Ground-state bootstrap of an anharmonic well in a magnetic field

A spinless particle of unit mass and charge moves in ℝ³, with ħ = 1, in a uniform field B = 2 along z. H = ½(p − A)² + V, with A = ½B(−y, x, 0) and
  V = 0.5(x² − 2)² + 0.25y² + 0.5x²y² + 0.5z² + 3x²z².
Bound the ground energy E₀ on both sides.

Bounds, including those on trial energies, are rounded outwards (lower ones down, upper ones up). Widths, growth factors and percentages come from the printed numbers, and keep two significant digits.

Expanded,
  H = 0.5p_x² + 0.5p_y² + 0.5p_z² − xp_y + yp_x + 0.5x⁴ + 0.5x²y² + 3x²z² − 1.5x² + 0.75y² + 0.5z² + 2.
Means are averaged over the symmetries z → −z; (x, y) → (−x, −y); y → −y with complex conjugation. The equations of motion are
  i[H, x] = p_x + y
  i[H, y] = p_y − x
  i[H, z] = p_z
  i[H, p_x] = p_y − 2x³ − xy² − 6xz² + 3x
  i[H, p_y] = −p_x − x²y − 1.5y
  i[H, p_z] = −6x²z − z
and stationarity gives
  O = xy: ⟨xp_y⟩ + ⟨yp_x⟩ − ⟨x²⟩ + ⟨y²⟩ = 0
  O = xp_x: ⟨p_x²⟩ + ⟨xp_y⟩ + ⟨yp_x⟩ − 2⟨x⁴⟩ − ⟨x²y²⟩ − 6⟨x²z²⟩ + 3⟨x²⟩ = 0
  O = yp_y: ⟨p_y²⟩ − ⟨xp_y⟩ − ⟨yp_x⟩ − ⟨x²y²⟩ − 1.5⟨y²⟩ = 0
  O = zp_z: ⟨p_z²⟩ − 6⟨x²z²⟩ − ⟨z²⟩ = 0
No operator lowers the ground energy, so ⟨O†[H, O]⟩ ≥ 0:
  O = x − iy: −⟨xp_y⟩ + ⟨yp_x⟩ + ⟨x²⟩ + ⟨y²⟩ + 1 ≥ 0
  O = p_x + ip_y: −⟨p_x²⟩ − ⟨p_y²⟩ + 2⟨x³p_y⟩ − ⟨x²yp_x⟩ + ⟨xy²p_y⟩ + 6⟨xz²p_y⟩ − 3⟨xp_y⟩ − 1.5⟨yp_x⟩ + 3.5⟨x²⟩ + 0.5⟨y²⟩ + 3⟨z²⟩ − 0.75 ≥ 0
  O = p_x − ip_y: ⟨p_x²⟩ + ⟨p_y²⟩ − 2⟨x³p_y⟩ + ⟨x²yp_x⟩ − ⟨xy²p_y⟩ − 6⟨xz²p_y⟩ + 3⟨xp_y⟩ + 1.5⟨yp_x⟩ + 3.5⟨x²⟩ + 0.5⟨y²⟩ + 3⟨z²⟩ − 0.75 ≥ 0
  O = p_x − ix: −⟨p_x²⟩ + ⟨xp_y⟩ − ⟨yp_x⟩ − 2⟨x⁴⟩ − ⟨x²y²⟩ − 6⟨x²z²⟩ + 6⟨x²⟩ + 0.5⟨y²⟩ + 3⟨z²⟩ − 1 ≥ 0
  O = p_z − iz: −⟨p_z²⟩ − 6⟨x²z²⟩ + 3⟨x²⟩ − ⟨z²⟩ + 1 ≥ 0
Products of x and p are Weyl-ordered.

The lowest Landau level and V ≥ 0 give E₀ ≥ 1. With mixed moments, H equals 1.4 + 0.5x²y² + 3x²z² + Σ v†Gv, where the positive pivots of G's Gaussian elimination show that it is a sum of squares:
  v = (x², 1), G = [0.5, −1.005; −1.005, 2.16], pivots ≈ 0.50, 0.14
    v†Gv = 0.5x⁴ − 2.01x² + 2.16
  v = (p_y, ip_x, iy, x), G = [0.5, −0.46, −0.59, −0.5; −0.46, 0.5, 0.5, 0.48; −0.59, 0.5, 0.75, 0.58; −0.5, 0.48, 0.58, 0.51], pivots ≈ 0.50, 0.077, 0.030, 0.0047
    v†Gv = 0.5p_x² + 0.5p_y² − xp_y + yp_x + 0.51x² + 0.75y² − 1.07
  v = (ip_z, z), G = [0.5, 0.49; 0.49, 0.5], pivots ≈ 0.50, 0.020
    v†Gv = 0.5p_z² + 0.5z² − 0.49
So E₀ ≥ 1.4.

By themselves, squares O†O with O above weight 2 add nothing, since their leading terms can't cancel. They count in the rows that impose both ⟨O†O⟩ ≥ 0 and ⟨O†[H, O]⟩ ≥ 0. The weights are 1 for x, y and z and 2 for each momentum. The table has the least and greatest ⟨H⟩ that the constraints allow, for all O up to a weight, from exactly checked semidefinite duals. The width between them is relative to E₀ − min V ≈ 3.45.

constraints | free moments | lower | upper | width | seconds
squares only | 14 | 1.56 | none | — | 0.1
both, weight 2 | 13 | 1.56 | 4.50 | 0.85 | 0.2
both, weight 3 | 34 | 3.397 | 3.69 | 0.085 | 0.3
both, weight 4 | 71 | 3.45059 | 3.469 | 0.0053 | 2
both, weight 5 | 139 | 3.4511776 | 3.451245 | 2.0×10⁻⁵ | 20
both, weight 6 | 245 | 3.45118191 | 3.45118214 | 6.7×10⁻⁸ | 280

A trial state with 24 oscillator states a mode gives E₀ ≤ 3.45118197. With constraints left out at weight 4, each bound's distance from the opposite end of the best interval, [3.45118191, 3.45118197], grows by the factor in brackets:

restriction | lower | upper
momenta appear in no product | 3.33 (×200) | 4.34 (×50)
no product of two momenta | 3.4458 (×9.1) | 3.518 (×3.8)
no O above weight 2 mixes variables | 3.14 (×530) | 4.28 (×47)
⟨O†[H, O]⟩ ≥ 0 only to weight 3, stationarity kept | 3.397 (×92) | 3.69 (×13)
⟨O†O⟩ only to weight 3 | 3.4418 (×16) | 3.57 (×6.7)

With ⟨H⟩ at most the trial state's energy, the constraints bound other means, beside uncertified values.

mean of | certified at weight 4 | an optimum with squares only
L = xp_y − yp_x | [0.149, 0.171] | 1.34
x² + y² | [0.931, 0.948] | 2.27
x² − y² | [0.349, 0.371] | 1.74
(x² + y²)² | [1.565, 1.607] | not fixed

The trial states (x + iy)ᵐ exp(−(x² + y²)/4v − z²/1) have energies
  m = 0: 0.25/v + 2.625 + 2v² ≤ 3.570 at v = 0.4
  m = 1: 0.5/v + 1.625 + 6v² ≤ 3.789 at v = 0.35
At B = 0, weight 4 and a trial state put the ground energy in [2.98582, 2.98656], so the diamagnetic shift is in [0.464621, 0.465362]. Keeping the zero-field state adds B²⟨x² + y²⟩/8 ≈ 0.587, which is 26% above the shift's upper bound. In other fields, at weight 4:

B | E₀ | ⟨xp_y − yp_x⟩
1 | [3.118, 3.146] | [0.031, 0.086]
3 | [3.864, 3.890] | [0.43, 0.82]
4 | [4.293, 4.335] | [0.85, 1.52]